Confinement by zero-point motion across flat valleys

A particle in four dimensions has H = −∇² + V with V = 18x²y² + 2x²u² + 18y²z² + z²u²/2 (ħ²/2m = 1). E₀ is its lowest energy. V vanishes along every axis. Show that the spectrum is discrete all the same, and enclose E₀.

Bounds are rounded outwards (lower ones down, upper ones up), and the constant 1.018 is rounded down. Percentage gaps come from the rounded numbers as printed.

Split each term 2kx²y² of V into equal halves. One borrows a share s of y's kinetic energy, with −s∂²/∂y² + kx²y² ≥ √(sk)|x|, and the other borrows likewise from x. What is left separates, and −μ∂²/∂x² + g|x| ≥ 1.018(μg²)^(1/3) by the first zero of Ai′. That operator has a discrete spectrum, so H has too.

Let x lend 1/4, y lend 1/4, z lend 1/4 and u lend 1/4 to each term that contains it. Then
  x: μ = 1 − 2(1/4) = 1/2, g = √((1/4)·9) + √((1/4)·1) = 3/2 + 1/2 = 2, μg² = 2
  y: μ = 1 − 2(1/4) = 1/2, g = √((1/4)·9) + √((1/4)·9) = 3/2 + 3/2 = 3, μg² = 9/2
  z: μ = 1 − 2(1/4) = 1/2, g = √((1/4)·9) + √((1/4)·(1/4)) = 3/2 + 1/4 = 7/4, μg² = 49/32
  u: μ = 1 − 2(1/4) = 1/2, g = √((1/4)·1) + √((1/4)·(1/4)) = 1/2 + 1/4 = 3/4, μg² = 9/32
so E₀ ≥ 1.018[2^(1/3) + (9/2)^(1/3) + (49/32)^(1/3) + (9/32)^(1/3)] > 4.80.

Upper bound. Let ψ² be Gaussian with variances (α, β, δ, ε) and mean 0, so that its kinetic energy is 1/(4α) + 1/(4β) + 1/(4δ) + 1/(4ε). Here ⟨V⟩ = 18αβ + 2αε + 18βδ + δε/2. With α = 1/5, β = 1/5, δ = 3/10 and ε = 3/5, E₀ ≤ (5/4 + 5/4 + 5/6 + 5/12) + (18/25 + 6/25 + 27/25 + 9/100) = 147/25 = 5.88.

So 4.80 ≤ E₀ ≤ 5.88, a gap of 18% of the upper bound.